Lower bounds from smaller clusters, for μ⁺ e⁺ μ⁻ e⁻

Four point charges move in continuous three-dimensional space, with H = Σ pᵢ²/2mᵢ + Σᵢ<ⱼ qᵢqⱼ/rᵢⱼ and ħ = 1. Particles 1 to 4 are μ⁺, μ⁻, e⁺, e⁻, with charges +1, −1, +1, −1 and masses 206.77, 206.77, 1, 1 in electron masses, so that energies are in hartree. Only Coulomb forces act, and nothing decays. E is the bottom of the spectrum, at zero total momentum. Labels such as 12 name groups of particles. Bound E by splitting H.

Bounds are rounded outwards (lower ones down, upper ones up), with each ν in the sums over pairs rounded down. Gaps, and percentages of them, come from the printed numbers.

If H is split into pieces, E is at least the sum of their ground energies. An attraction −g/r with kinetic energy νk²/2, where the momentum k is conjugate to the separation, has the ground energy −g²/(2ν). An isolated pair has ν = 1/mᵢ + 1/mⱼ:
attracting pairs | g | ν | energy alone
12 | 1 | 1/206.77 + 1/206.77 | −51.69
14, 23 | 1 | 1/206.77 + 1 | −0.4976
34 | 1 | 2 | −0.25

Drop the repulsions (13, 24) and divide each particle's kinetic energy equally among its attractions. Rounded down, the pairs get ν₁₂ = 0.004836; ν₁₄ = ν₂₃ = 0.5024; ν₃₄ = 1, so E ≥ −½[1/0.004836 + 2 × 1/0.5024 + 1/1] ≥ −105.89. Better, particle 1 gives all to 12; 2 gives all to 12; 3 gives 0.67 to 23 and 0.33 to 34; 4 gives 0.67 to 14 and 0.33 to 34. Then ν₁₂ = 0.009672; ν₁₄ = ν₂₃ = 0.67; ν₃₄ = 0.66, and E ≥ −½[1/0.009672 + 2 × 1/0.67 + 1/0.66] ≥ −53.95. Letting each k mix in the other particles' momenta was found to gain under 2%.

A triple can also keep part of a repulsion. Each takes a positive part of the kinetic form, which fixes its three ν (rounded here, with their shares of the isolated values; the rest of each is spent in triples that lack that pair). Its energy is at least inf (hφ)/φ for its Hamiltonian h and any φ > 0 (Barta). Here log φ is a polynomial of 255 terms in compactified distances, and Bernstein expansions verify the infimum. With optimized shares:
124 (and likewise 123): potential −0.5/r₁₂ − 0.92/r₁₄ + 0.932/r₂₄, with ν₁₂ = 0.004836 (50%), ν₁₄ = 0.124202 (12%), ν₂₄ = 0.119877 (12%). Its pair 12 alone would have −25.85, and the triple is above −25.900.
234 (and likewise 134): potential −0.08/r₂₃ − 0.5/r₃₄ + 0.068/r₂₄, with ν₂₃ = 0.3892 (39%), ν₃₄ = 1.0000 (50%), ν₂₄ = 0.3716 (37%). Its pair 34 alone would have −0.125, and the triple is above −0.126.
So E ≥ −2 × 25.900 − 2 × 0.126 ≥ −52.06.

Alternatively, keep all six forces. At each distance R of its nuclei, a hydrogen molecule's electrons lie above the clamped curve W(R), which includes 1/R and is bounded below separately. Let −ε(s) be the resulting lower bound on the nuclear motion sk²/2 + W, so that ε(0) = 1.1746. Let 2 and 4 play the molecule's electrons, with an inverse mass of at least a = 0.004836, and keep only the relative motion of 1 and 3, whose inverse masses, rounded down, add up to ν = 1.004836. Scaling gives s = ν/a ≥ 200, and E ≥ −ε/a = −1.0118/0.004836 ≥ −209.23. Better, give a share θ of the whole potential to this molecule, with a = 0.004836, and the rest to a second, of opposite charges, in which 1 and 3 play the electrons, with inverse mass b = 0.004836. What is left lets the nuclei vibrate with s = (1.004836 − 2b)/a ≥ 200 and (1.004836 − 2a)/b ≥ 200. So E ≥ −1.0118θ²/a − 1.0118(1 − θ)²/b, whose maximum, near θ = 0.500, is at least −104.62. The value ε = 1.0118 isn't set by the well, but is all that is proved about W beyond R = 170.

From above, the separately calculated fragments 12 + 34 give E ≤ −51.94, which 200 correlated Gaussians don't improve. Relative to that energy:
pieces | E ≥ | gap | seconds
pairs, equal shares | −105.89 | 104% | –
pairs, tuned shares | −53.95 | 3.9% | –
triples | −52.06 | 0.23% | 39
one hydrogen molecule | −209.23 | 303% | –
two hydrogen molecules | −104.62 | 101% | –
Thus −52.06 ≤ E ≤ −51.94, from the row for triples. Triples close 94% of the gap that pairs leave.

The rest is uncertified. The triples' own trial energies add up to −51.94, so all of their gap could come from bounding them, and not from the splitting. With the repulsions dropped, the best triples would give about −53.5. The last column is the loss, relative to |E|, of the best splitting without that triple and its copies.
triple | loss without it
124 (×2) | 1.4%
234 (×2) | under 0.5%